Density-matrix conditions for a C₇H₇ radical with one triangle in the Hubbard model

The molecule is C₇H₇, with the SMILES [CH2]C=C1C=C1C=C. Its seven carbons, numbered in that order, have one π orbital each, and the seven bonds are 1–2–…–7 and 3–5. The Hamiltonian is H = −t Σ hᵢⱼ + U Σ nᵢ↑nᵢ↓, where hᵢⱼ = Σσ (c†ᵢσ cⱼσ + h.c.) hops along a bond. Here t = 1 and U = 1.5, so energies are in units of t.

We bound E₀, the lowest energy of this finite lattice model with seven π electrons and any spin, by minimizing ⟨H⟩ under conditions that every two-electron density matrix obeys. The dual solutions are verified in interval arithmetic.

Bounds are rounded outwards (lower ones down, upper ones up, after a tiny safety margin that can shift even round values). Gaps, gains and their percentages come from the printed numbers.

The Hückel levels are −2.362, −1.247, −0.826, 0.445, 0.680, 1.508 and 1.802, so seven free electrons leave an open shell, with one in the orbital at 0.445. The best determinant found gives E₀ ≤ −5.8773 and a Lanczos vector of spin 1/2 over 1225 determinants gives E₀ ≤ −6.1311, a correlation energy of 0.2538.

Averaged over spin rotations and the symmetry (1↔7, 2↔6, 3↔5), the one- and two-electron density matrices have 353 distinct entries, which fix ⟨H⟩ and are tied by ⟨Σnᵢ⟩ = 7 and ⟨c†c(Σnᵢ − 7)⟩ = 0. Condition D asks for ⟨A†A⟩ ≥ 0 for every combination A of products cc, which gives blocks of 28 singlet and 21 triplet pairs. Alone, it lets all 21 electron pairs take the ground state of two electrons with the one-body terms divided by 6. That energy is at least −0.6598 for a singlet and −0.6016 for a triplet, so E₀ ≥ 21×(−0.6598) = −13.8558. This puts 6.32 electrons in one orbital.

Q does the same for c†c†, and G for c†c less a constant, with 49 charge and 49 spin operators. T1 and T2 ask for ⟨A†A + AA†⟩ ≥ 0 with A made of ccc or of c†cc, in which three-electron terms cancel; T2 has 343 spin-½ and 147 spin-3/2 operators. Symmetry splits the blocks further.

conditions | largest block | seconds | E₀ ≥ | gap/correlation energy
DQ | 16 | 0.2 | −6.678 | 215%
DG | 25 | 0.6 | −6.264 | 52%
DQG | 25 | 0.7 | −6.2238 | 37%
DQG + T1 | 56 | 1.7 | −6.1632 | 13%
DQG + T2 terms within a bond | 25 | 0.8 | −6.2238 | 37%
DQG + T2 terms on any two atoms | 67 | 1.1 | −6.1950 | 25%
DQG + T1 + T2 | 172 | 12 | −6.1453 | 5.6%
DQG at Sᶻ = ½, without the spin average | 49 | 6.6 | −6.1748 | 17%

The optima found violate the missing conditions by these lowest eigenvalues, for A with a unit vector of coefficients over distinct products of spin orbitals.

optimum | Q (singlet, triplet) | G (charge, spin) | T1 (spin ½, 3/2) | T2 (spin ½, 3/2)
D | −2.3, −2.3 | −3.0, −16 | −2.4, −2.4 | −16, −16
DQ | imposed | −0.14, −0.13 | −0.055, −0.035 | −0.21, −0.16
DG | −0.025, −0.0074 | imposed | −0.025, −0.018 | −0.042, −0.022
DQG | imposed | imposed | −0.013, −0.013 | −0.018, −0.017
DQG + T1 | imposed | imposed | imposed | −0.0049, −0.0042

A most violated T2 operator at the DQG optimum has 2%, 53% and 45% of its weight on one, two and three atoms. Of the 0.0785 that T1 and T2 gain together, T1 alone brings 77% and T2 within bonds 0%. Taking one block out of DQG lowers its unrounded bound by 0.097 for G's spin block, 0.040 for D's singlets, 0.026 for Q's singlets, 0.021 for G's charge block and 0.001 for Q's triplets, and by under 0.001 for D's triplets. Some of the uncertified optimal moments compare with the symmetry-averaged trial state's as follows.

moment | DQ | DQG | all five | trial state
⟨n₁⟩ | 1.053 | 1.063 | 1.066 | 1.068
⟨n₂⟩ | 1.060 | 1.073 | 1.073 | 1.074
⟨n₃⟩ | 0.961 | 0.954 | 0.957 | 0.957
⟨n₄⟩ | 0.851 | 0.822 | 0.808 | 0.802
⟨n₁↑n₁↓⟩ | 0.129 | 0.177 | 0.189 | 0.192
⟨n₂↑n₂↓⟩ | 0.154 | 0.225 | 0.234 | 0.236
⟨n₃↑n₃↓⟩ | 0.094 | 0.150 | 0.170 | 0.175
⟨n₄↑n₄↓⟩ | 0.063 | 0.102 | 0.111 | 0.112
⟨h₁₂⟩ | 1.506 | 1.470 | 1.484 | 1.487
⟨h₂₃⟩ | 0.995 | 1.059 | 1.058 | 1.059
⟨h₃₄⟩ | 1.168 | 1.186 | 1.214 | 1.222
⟨h₃₅⟩ | 0.565 | 0.604 | 0.581 | 0.573
⟨S₁·S₂⟩ | −0.572 | −0.327 | −0.314 | −0.313
⟨S₂·S₃⟩ | −0.260 | −0.167 | −0.152 | −0.148
⟨S₃·S₄⟩ | −0.348 | −0.215 | −0.202 | −0.199
⟨S₃·S₅⟩ | −0.040 | −0.028 | −0.009 | −0.004
natural occupation 3 | 1.941 | 1.921 | 1.930 | 1.932
natural occupation 4 | 0.930 | 0.967 | 0.993 | 1.002
natural occupation 5 | 0.123 | 0.111 | 0.079 | 0.071

As U varies, the first three rungs give these lower bounds.

U | best determinant | trial spin | E₀ ≤ | DQ | DG | DQG | last gap/correlation energy
−4 | −16.141 | 1/2 | −17.093 | −84.001 | −18.366 | −18.222 | 119%
1 | −6.711 | 1/2 | −6.826 | −7.131 | −6.892 | −6.870 | 38%
2 | −5.086 | 1/2 | −5.508 | −6.307 | −5.717 | −5.662 | 36%
4 | −2.929 | 1/2 | −3.708 | −5.263 | −4.140 | −4.065 | 46%
8 | −1.494 | 1/2 | −2.096 | −4.078 | −2.568 | −2.495 | 66%
16 | −0.749 | 1/2 | −1.088 | −2.892 | −1.409 | −1.371 | 83%